7 repelling beads joined by 10 springs

Classical beads a to g move in a plane. Each of the springs ab, ag, bc, bf, bg, cd, ce, cf, de, ef has the energy r²/2, and each of the 21 pairs of beads adds −ln r, r being their distance. Springs can cross. Enclose the lowest energy E₀.

Bounds are rounded outwards (lower ones down, upper ones up), the best c down, and energies in other dimensions up. Unless stated otherwise, gaps come from the printed bounds.

For any w > 0, −ln r ≥ m(w) − wr²/2 with m = (1 + ln w)/2, and equality at w = 1/r². Giving each pair a weight w leaves Σ m(w) plus a quadratic form in the positions, with the matrix Ω = L − L(w), where L is the springs' graph Laplacian and L(w) that of the weights. So Ω ⪰ 0 proves E₀ ≥ Σ m(w).

Equal weights. The degrees are 2, 4, 4, 2, 3, 3, 2, and det(λ − L) = λ(λ − 3)(λ⁵ − 17λ⁴ + 108λ³ − 312λ² + 389λ − 147). Its lowest nonzero root, 0.64256, must cover the eigenvalue 7w of L(w), so w = 0.09179 (rounded down) and E₀ ≥ −14.58.

Paths. There are 10, 7, 4 pairs at graph distances D = 1, 2, 3. Try w = c/D². By Cauchy–Schwarz a pair's r² is at most D times the sum of r² along a shortest path, so it loads each spring there by c/D, shared equally among such paths. The loads, divided by c, are
bc: 1 + (7/2)/2 + 3/3 = 3.75
ab bg: 1 + 2/2 + 2/3 = 2.6667
bf: 1 + (5/2)/2 + 1/3 = 2.5833
cd: 1 + (3/2)/2 + 2/3 = 2.4167
ef: 1 + 1/2 + 1/3 = 1.8333
ce: 1 + (1/2)/2 + 1/3 = 1.5833
cf de: 1 + (1/2)/2 = 1.25
ag: 1
Loads up to 1 keep Ω ⪰ 0, so c ≈ 0.2667. The unrounded c gives m ≈ −0.1609, −0.8540, −1.2595 and E₀ ≥ −12.63. Testing Ω directly allows c = 0.3653, for −9.33.

Free weights. E is convex in the Gram matrix of the beads, so its minimum in 6 dimensions is easy to find, and its unrounded distances give the best w, here rounded down.
pairs | D | r | w | m | r in 2D
ab bg | 1 | 1.634 | 0.374 | 0.0083 | 1.63–1.64
ag | 1 | 0.919 | 1.18 | 0.5828 | 0.92
bc | 1 | 2.118 | 0.223 | −0.2503 | 2.12
bf | 1 | 1.598 | 0.391 | 0.0305 | 1.60
cd | 1 | 1.584 | 0.398 | 0.0393 | 1.58
ce | 1 | 1.051 | 0.905 | 0.4501 | 1.05
cf | 1 | 0.943 | 1.12 | 0.5567 | 0.94
de | 1 | 1.070 | 0.873 | 0.4321 | 1.07
ef | 1 | 1.460 | 0.468 | 0.1204 | 1.46
ac cg | 2 | 3.701 | 0.073 | −0.8086 | 3.66–3.75
af fg | 2 | 3.172 | 0.0993 | −0.6548 | 3.11–3.23
bd | 2 | 3.701 | 0.0729 | −0.8093 | 3.70
be | 2 | 2.992 | 0.111 | −0.5991 | 2.99
df | 2 | 2.357 | 0.18 | −0.3574 | 2.36
ad dg | 3 | 5.272 | 0.0359 | −1.1635 | 5.21–5.33
ae eg | 3 | 4.581 | 0.0476 | −1.0225 | 4.57–4.60
Ω has the diagonal 0.19, 2.454, 1.208, 0.404, 0.548, 0.642, 0.19, and exact elimination finds only the positive pivots 0.190, 0.394, 0.448, 0.02, 0.02, 0.002. So E₀ ≥ −7.087. Weights of 14 digits (<0.01 s) give −7.0697, and with the best of 150 descents in 2D,
−7.0697 ≤ E₀ ≤ −7.0684.

Relative to the spring energy, which the virial theorem fixes at 10.5, the gap is 72% with equal weights, 53% with paths, 22% with the best c and 0.012% with free weights. The relaxed optimum spans 3 dimensions (numerically), with Σx² = 26.7, 0.652, 0.422 along its principal axes. The trial has Σx² = 26.7, 1.07. Of the gap, from unrounded values, 0.1% is the quadratic form Ω, and the tangents lose 99.9%, led by the rows of af (51.4%), ac (25.4%) and ad (20.4%). The best energies found in 1D (−6.6948) and in 3D (−7.0696) obey the same bound.